Ground-state bootstrap of a loop of three Josephson junctions

Superconducting islands 1 and 2 and the ground, 0, are joined by the junctions 1–0, 1–2 (flux phase π/2) and 2–0. A junction of the default area, 1, has capacitance C and Josephson energy 4, in units of e²/2C. A further capacitance C joins each of 1–0 and 2–0. H = 4nᵀc⁻¹n + V, where c is the capacitance matrix in units of C, nⱼ = −i ∂/∂φⱼ counts Cooper pairs, with no cut-off, and
  V = −4 cos φ₁ − 4 cos φ₂ + 4 sin(φ₁ − φ₂).
Bound the ground energy E₀ on both sides.

Bounds, including derived ones, are rounded outwards (lower ones down, upper ones up). Gaps and growth factors come from the printed numbers.

Here c = [3, −1; −1, 3], so the charging energy is 1.5n₁² + n₁n₂ + 1.5n₂². The ground state is invariant under (φ₁, φ₂) → (−φ₂, −φ₁). For an angle θ, write i[H, θ] = 2κm with [θ, m] = i, and V′ = i[m, V]. The stationarity of m sin tθ is the recursion 2κt⟨m cos tθ m⟩ = ⟨V′ sin tθ⟩ − ½κt³⟨cos tθ⟩. For instance, at t = 1:
  θ = φ₁: κ = 1.5, m = (3n₁ + n₂)/3, V′ = (12 sin φ₁ + 4 sin φ₂ + 8 cos(φ₁ − φ₂))/3
    ⟨m cos θ m⟩ = (24 − 9⟨cos φ₁⟩ + 16⟨sin φ₂⟩ − 24⟨cos 2φ₁⟩ − 8⟨cos(φ₁ + φ₂)⟩ + 8⟨cos(φ₁ − φ₂)⟩ + 16⟨sin(2φ₁ − φ₂)⟩)/36
  θ = φ₁ − φ₂: κ = 2, m = 0.5n₁ − 0.5n₂, V′ = 2 sin φ₁ − 2 sin φ₂ + 4 cos(φ₁ − φ₂)
    ⟨m cos θ m⟩ = 0.25⟨cos φ₁⟩ + 0.25⟨cos φ₂⟩ − 0.25⟨cos(φ₁ − φ₂)⟩ − 0.25⟨cos(2φ₁ − φ₂)⟩ − 0.25⟨cos(φ₁ − 2φ₂)⟩ + 0.5⟨sin(2φ₁ − 2φ₂)⟩

For a real periodic F, H is the local energy ε = (H exp F)/exp F plus a positive form in the operators ∂ⱼ − ∂ⱼF. Take
  F = 0.8 cos φ₁ + 0.8 cos φ₂ − 0.8 sin(φ₁ − φ₂)
  ∂₁F = −0.8 sin φ₁ − 0.8 cos(φ₁ − φ₂)
  ∂₂F = −0.8 sin φ₂ + 0.8 cos(φ₁ − φ₂)
  ε = −1.6 − 2.8 cos φ₁ + 0.64 sin φ₁ − 2.8 cos φ₂ − 0.64 sin φ₂ + 0.48 cos 2φ₁ + 0.32 cos(φ₁ + φ₂) − 0.32 cos(φ₁ − φ₂) + 2.4 sin(φ₁ − φ₂) + 0.48 cos 2φ₂ − 0.64 sin(2φ₁ − φ₂) − 0.64 sin(φ₁ − 2φ₂) − 0.64 cos(2φ₁ − 2φ₂)
A sum of squares proves ε ≥ −7.29, so E₀ ≥ −7.29. With more harmonics,
  F = 0.9 cos φ₁ − 0.13 sin φ₁ + 0.91 cos φ₂ + 0.14 sin φ₂ − 0.84 sin(φ₁ − φ₂) + 0.05 cos(2φ₁ − 2φ₂)
  ε = −1.97155 − 2.7676 cos φ₁ + 0.5694 sin φ₁ − 2.7442 cos φ₂ − 0.546 sin φ₂ + 0.594825 cos 2φ₁ − 0.1755 sin 2φ₁ + 0.4186 cos(φ₁ + φ₂) + 0.00385 sin(φ₁ + φ₂) − 0.4004 cos(φ₁ − φ₂) + 2.27415 sin(φ₁ − φ₂) + 0.606375 cos 2φ₂ + 0.1911 sin 2φ₂ − 0.2002 cos(2φ₁ − φ₂) − 0.77 sin(2φ₁ − φ₂) − 0.2076 cos(φ₁ − 2φ₂) − 0.7774 sin(φ₁ − 2φ₂) − 0.3056 cos(2φ₁ − 2φ₂) + 0.09 cos(3φ₁ − 2φ₂) − 0.013 sin(3φ₁ − 2φ₂) + 0.091 cos(2φ₁ − 3φ₂) − 0.014 sin(2φ₁ − 3φ₂) − 0.168 sin(3φ₁ − 3φ₂) + 0.01 cos(4φ₁ − 4φ₂)
Now ε ≥ −6.87, so E₀ ≥ −6.87.

At level L, an operator O combines products of up to L of V's exponentials, and of up to L − 1 with one nⱼ. Every state has ⟨O†O⟩ ≥ 0, and the ground state is stationary and has ⟨O†[H, O]⟩ ≥ 0 too. The least and greatest ⟨H⟩ that they allow bound E₀, by exactly checked semidefinite duals. The gap is from the lower bound to the best trial energy, relative to the zero-point energy, E₀ − min V ≈ 3.91.

L | operators | lower, from ⟨O†O⟩ alone | lower | upper | gap | seconds
1 | 9 | −6.81 | −6.75 | none | 0.069 | 0.05
2 | 33 | −6.494 | −6.4830 | −5.71 | 8.4×10⁻⁴ | 0.3
3 | 75 | −6.4814 | −6.479755 | −6.447 | 1.2×10⁻⁵ | 4

Trial states give E₀ ≤ −6.13 (a product state) and E₀ ≤ −6.479707 (all |nⱼ| ≤ 15). With constraints left out at level 2:

restriction | lower | distance from the best trial energy grows by
no exponential multiplies an nⱼ | −6.531 | ×16
only multiples of one term's angle | −6.4848 | ×1.5
⟨O†[H, O]⟩ ≥ 0 only at level 1, stationarity kept | −6.493 | ×4.0
no new operator uses φ₁ or φ₂ | −6.60 | ×37
no new operator uses φ₁ − φ₂ | −6.4881 | ×2.5

The constraints bound other means too. The last two columns are uncertified.

mean of | certified at level 2, with ⟨H⟩ ≤ the trial energy | an optimum of ⟨O†O⟩ ≥ 0 at level 1 | product state
cos φ₁ | [0.7033, 0.7048] | 0.70 | 0.73
sin(φ₁ − φ₂) | [−0.6714, −0.6691] | −0.67 | −0.56
n₁² | [0.7055, 0.7126] | 0.59 | 0.65
n₁n₂ | [−0.2957, −0.2904] | −0.24 | 0 within 10⁻⁴
cos(φ₁ − φ₂) | [0.3953, 0.3970] | 0.40 | 0.39

O = −0.8 cos φ₁ − sin φ₁ + 0.8 cos φ₂ − sin φ₂ has zero mean, ⟨O[H, O]⟩ ≤ 4.52 and ⟨O²⟩ ≥ 1.286, so E₁ − E₀ ≤ 3.515 (diagonalization gives 3.288). With a flux phase of 0 on junction 1–2 instead, level 2 and a trial state put E₀ in [−7.7716, −7.7680], lower by at least 1.28. With a flux phase of π on junction 1–2 instead, level 2 and a trial state put E₀ in [−3.4315, −3.4259], higher by at least 3.04. The harmonic approximation min V + ½Σω, with min V ≈ −10.392 and ω ≈ 3.72, 4.56, gives −6.252, which is provably too high.